Positive operators on three qubits: is (A + B)² ≥ A²?

X, Y, Z are Pauli matrices, and a string is a product of them. Show that A and B are nonnegative, and decide whether (A + B)² ≥ A², as it would be for numbers.
  (a) A = 7 + Z₁X₂ − X₁Z₂ + 4X₂X₃; B = 4 − 2X₁ + 2X₁Z₃
  (b) A = 5 + Z₁X₂ + 3X₁Z₂ − X₂X₃; B = 5 − 4X₁ − X₁Z₃
  (c) A = 9 − 4Z₁X₂ − 4X₁Z₂ − X₂X₃; B = 3 − 2X₁ + X₁Z₃
  (d) A = 7 − 4Z₁X₂ + 2X₁Z₂ − X₂X₃; B = 7 + 4X₁ − 3X₁Z₃

Bounds are rounded outwards (lower ones down, upper ones up).

(a) A sum Σ aP of mutually anticommuting strings squares to Σ a², so it is at least −√(Σ a²). Splitting the terms into such groups,
  −X₁Z₂ + 4X₂X₃ ≥ −√(1 + 16) = −√17
  Z₁X₂ ≥ −1
and A ≥ 6 − √17 ≥ 1.87. Likewise
  −2X₁ + 2X₁Z₃ ≥ −4 (term by term)
and B ≥ 0. If A and B commuted, that would settle it. But AB − BA = −4iY₁X₂ + 4iY₁X₂Z₃ − 16iX₁X₂Y₃.

Anticommuting pairs drop out of the symmetric product: AB + BA = 56 + 8Z₁X₂ + 4Z₂ − 4Z₂Z₃ − 8X₁Z₂ − 16X₁X₂X₃ + 32X₂X₃ − 28X₁ + 28X₁Z₃, and B² = 24 − 8Z₃ − 16X₁ + 16X₁Z₃. The question is whether M = (A + B)² − A² = AB + BA + B² = 80 + 4H is nonnegative, where H = 2Z₁X₂ + Z₂ − Z₂Z₃ − 2X₁Z₂ − 4X₁X₂X₃ + 8X₂X₃ − 11X₁ + 11X₁Z₃ − 2Z₃.

Take the state (unnormalized, with Z = 1 on ↑):
  |↑↑↑⟩ − 4|↑↓↓⟩ + |↓↑↑⟩ − 4|↓↓↓⟩ on sites 1, 2 and 3, with ⟨X₁⟩ = ⟨Z₂Z₃⟩ = 1, ⟨Z₂⟩ = ⟨Z₃⟩ = ⟨X₁Z₂⟩ = ⟨X₁Z₃⟩ = −15/17, ⟨Z₁X₂⟩ = 0, ⟨X₂X₃⟩ = ⟨X₁X₂X₃⟩ = −8/17
This gives ⟨H⟩ = −15/17 − 1 − 2·(−15/17) − 4·(−8/17) + 8·(−8/17) − 11 + 11·(−15/17) − 2·(−15/17) = −356/17 ≤ −20.9411. Then ⟨M⟩ = 80 + 4·(−356/17) = −64/17 ≤ −3.7647, so the inequality is false. M's least eigenvalue (uncertified) is about −4.336.

(b) Grouping the terms,
  3X₁Z₂ − X₂X₃ ≥ −√(9 + 1) = −√10
  Z₁X₂ ≥ −1
and A ≥ 4 − √10 ≥ 0.83. Likewise
  −4X₁ − X₁Z₃ ≥ −5 (term by term)
and B ≥ 0. But AB − BA = −8iY₁X₂ − 2iY₁X₂Z₃ − 2iX₁X₂Y₃.

Now AB + BA = 50 + 10Z₁X₂ − 24Z₂ − 6Z₂Z₃ + 30X₁Z₂ + 8X₁X₂X₃ − 10X₂X₃ − 40X₁ − 10X₁Z₃, and B² = 42 + 8Z₃ − 40X₁ − 10X₁Z₃. The question is whether M = AB + BA + B² = 92 + 2H is nonnegative, where H = 5Z₁X₂ − 12Z₂ − 3Z₂Z₃ + 15X₁Z₂ + 4X₁X₂X₃ − 5X₂X₃ − 40X₁ − 10X₁Z₃ + 4Z₃.

Take the state:
  |↑↑↑⟩ − 6|↑↓↑⟩ − 6|↓↓↑⟩ on sites 1, 2 and 3, with ⟨X₁⟩ = ⟨X₁Z₃⟩ = 72/73, ⟨Z₂⟩ = ⟨Z₂Z₃⟩ = −71/73, ⟨Z₃⟩ = 1, ⟨X₁Z₂⟩ = −72/73, ⟨Z₁X₂⟩ = −12/73, ⟨X₂X₃⟩ = ⟨X₁X₂X₃⟩ = 0
This gives ⟨H⟩ = 5·(−12/73) − 12·(−71/73) − 3·(−71/73) + 15·(−72/73) − 40·(72/73) − 10·(72/73) + 4 = −3383/73 ≤ −46.3424. Then ⟨M⟩ = 92 + 2·(−3383/73) = −50/73 ≤ −0.6849, so the inequality is false. M's least eigenvalue is about −0.836.

(c) Grouping the terms,
  −4X₁Z₂ − X₂X₃ ≥ −√(16 + 1) = −√17
  −4Z₁X₂ ≥ −4
and A ≥ 5 − √17 ≥ 0.87. Likewise
  −2X₁ + X₁Z₃ ≥ −3 (term by term)
and B ≥ 0. But AB − BA = 16iY₁X₂ − 8iY₁X₂Z₃ + 2iX₁X₂Y₃.

Now AB + BA = 54 − 24Z₁X₂ + 16Z₂ − 8Z₂Z₃ − 24X₁Z₂ + 4X₁X₂X₃ − 6X₂X₃ − 36X₁ + 18X₁Z₃, and B² = 14 − 4Z₃ − 12X₁ + 6X₁Z₃. The question is whether M = AB + BA + B² = 68 + 2H is nonnegative, where H = −12Z₁X₂ + 8Z₂ − 4Z₂Z₃ − 12X₁Z₂ + 2X₁X₂X₃ − 3X₂X₃ − 24X₁ + 12X₁Z₃ − 2Z₃.

Take the state:
  4|↑↑↓⟩ + |↑↓↓⟩ + 4|↓↑↓⟩ − |↓↓↓⟩ on sites 1, 2 and 3, with ⟨X₁⟩ = ⟨Z₂⟩ = 15/17, ⟨Z₃⟩ = −1, ⟨X₁Z₂⟩ = 1, ⟨X₁Z₃⟩ = ⟨Z₂Z₃⟩ = −15/17, ⟨Z₁X₂⟩ = 8/17, ⟨X₂X₃⟩ = ⟨X₁X₂X₃⟩ = 0
This gives ⟨H⟩ = −12·(8/17) + 8·(15/17) − 4·(−15/17) − 12 − 24·(15/17) + 12·(−15/17) − 2·(−1) = −626/17 ≤ −36.8235. Then ⟨M⟩ = 68 + 2·(−626/17) = −96/17 ≤ −5.6470, so the inequality is false. M's least eigenvalue is about −5.807.

(d) Grouping the terms,
  2X₁Z₂ − X₂X₃ ≥ −√(4 + 1) = −√5
  −4Z₁X₂ ≥ −4
and A ≥ 3 − √5 ≥ 0.76. Likewise
  4X₁ − 3X₁Z₃ ≥ −7 (term by term)
and B ≥ 0. But AB − BA = −32iY₁X₂ + 24iY₁X₂Z₃ − 6iX₁X₂Y₃.

Now AB + BA = 98 − 56Z₁X₂ + 16Z₂ − 12Z₂Z₃ + 28X₁Z₂ − 8X₁X₂X₃ − 14X₂X₃ + 56X₁ − 42X₁Z₃, and B² = 74 − 24Z₃ + 56X₁ − 42X₁Z₃. The question is whether M = AB + BA + B² = 172 + 2H is nonnegative, where H = −28Z₁X₂ + 8Z₂ − 6Z₂Z₃ + 14X₁Z₂ − 4X₁X₂X₃ − 7X₂X₃ + 56X₁ − 42X₁Z₃ − 12Z₃.

Take the state:
  6|↑↑↓⟩ + |↑↓↓⟩ − 6|↓↑↓⟩ + |↓↓↓⟩ on sites 1, 2 and 3, with ⟨X₁⟩ = ⟨Z₂Z₃⟩ = −35/37, ⟨Z₂⟩ = ⟨X₁Z₃⟩ = 35/37, ⟨Z₃⟩ = ⟨X₁Z₂⟩ = −1, ⟨Z₁X₂⟩ = 12/37, ⟨X₂X₃⟩ = ⟨X₁X₂X₃⟩ = 0
This gives ⟨H⟩ = −28·(12/37) + 8·(35/37) − 6·(−35/37) + 14·(−1) + 56·(−35/37) − 42·(35/37) − 12·(−1) = −3350/37 ≤ −90.5405. Then ⟨M⟩ = 172 + 2·(−3350/37) = −336/37 ≤ −9.0810, so the inequality is false. M's least eigenvalue is about −9.481.